Local energies for the quantum Fredrickson–Andersen model on a bow tie

The bonds ⟨ij⟩ are 1–2, 1–3, 2–3, 3–4, 3–5, 4–5. Each site is 0 or 1 (excited, at energy δ), and at least one is excited. A site flips with amplitude −g times its number of excited neighbours. Enclose the lowest eigenvalue E₀ for
  g = 2; δ = 3 on site 3 and −4 elsewhere

Bounds are rounded outwards (lower ones down, upper ones up). Percentages come from the rounded numbers as printed.

No off-diagonal element is positive, so by Perron–Frobenius some ground state is nonnegative and has every symmetry. Up to the site permutations (1 4 2 5) and (1 2), the amplitudes (with their weights) are ψ₁ on 10000 (4), ψ₂ on 00100 (1), ψ₃ on 11000 (2), ψ₄ on 10100 (4), ψ₅ on 10010 (4), ψ₆ on 11100 (2), ψ₇ on 11010 (4), ψ₈ on 10110 (4), ψ₉ on 11110 (4), ψ₁₀ on 11011 (1), ψ₁₁ on 11111 (1). The weight w counts the configurations that share an amplitude. H is symmetric for the squared norm Σ wψ², and ⟨H⟩ = Σ wψ(Hψ)/Σ wψ². On the amplitudes, H acts as
  (Hψ)₁ = −4ψ₁ − 2ψ₃ − 2ψ₄
  (Hψ)₂ = 3ψ₂ − 8ψ₄
  (Hψ)₃ = −4ψ₁ − 8ψ₃ − 4ψ₆
  (Hψ)₄ = −2ψ₁ − 2ψ₂ − ψ₄ − 4ψ₆ − 4ψ₈
  (Hψ)₅ = −8ψ₅ − 4ψ₇ − 4ψ₈
  (Hψ)₆ = −4ψ₃ − 8ψ₄ − 5ψ₆ − 4ψ₉
  (Hψ)₇ = −4ψ₅ − 12ψ₇ − 6ψ₉ − 2ψ₁₀
  (Hψ)₈ = −4ψ₄ − 4ψ₅ − 5ψ₈ − 8ψ₉
  (Hψ)₉ = −2ψ₆ − 6ψ₇ − 8ψ₈ − 9ψ₉ − 4ψ₁₁
  (Hψ)₁₀ = −8ψ₇ − 16ψ₁₀ − 8ψ₁₁
  (Hψ)₁₁ = −16ψ₉ − 8ψ₁₀ − 13ψ₁₁
The row sums are −8, −5, −16, −13, −16, −21, −24, −21, −29, −32, −37, so E₀ ≥ −37 (Gershgorin).

For any positive ψ, the lowest level is a weighted average of the entry-by-entry ratios Hψ/ψ, as the overlap of ψ with that nonnegative ground state shows. So the least ratio is a lower bound (Barta), while ⟨H⟩ is an upper bound. ψ = (1, 1, 1, 1, 1, 2, 2, 2, 3, 5, 6) gives Hψ = (−8, −5, −20, −21, −24, −34, −56, −42, −83, −144, −166), with ratios of about −8, −5, −20, −21, −24, −17, −28, −21, −27.67, −28.8, −27.67. The least gives E₀ ≥ −144/5 = −28.8, and ⟨H⟩ = (−32 − 5 − 40 − 84 − 96 − 136 − 448 − 336 − 996 − 720 − 996)/(4 + 1 + 2 + 4 + 4 + 8 + 16 + 16 + 36 + 25 + 36) = −3889/152 ≤ −25.5855.

ψ = (1, 1, 1, 2, 3, 3, 6, 4, 8, 17, 18) gives Hψ = (−10, −13, −24, −34, −64, −67, −166, −104, −218, −464, −498), with ratios of about −10, −13, −24, −17, −21.33, −22.33, −27.67, −26, −27.25, −27.29, −27.67. The least gives E₀ ≥ −83/3 ≥ −27.6667, and ⟨H⟩ = (−40 − 13 − 48 − 272 − 768 − 402 − 3984 − 1664 − 6976 − 7888 − 8964)/(4 + 1 + 2 + 16 + 36 + 18 + 144 + 64 + 256 + 289 + 324) ≤ −26.8795.

Hence −27.6667 ≤ E₀ ≤ −26.8795, a gap of 7.2% of the trial energy's depth below the best unsymmetrized configuration (at −16). Numerically (uncertified) E₀ ≈ −27.1445, so the lower bound has 66% of the slack.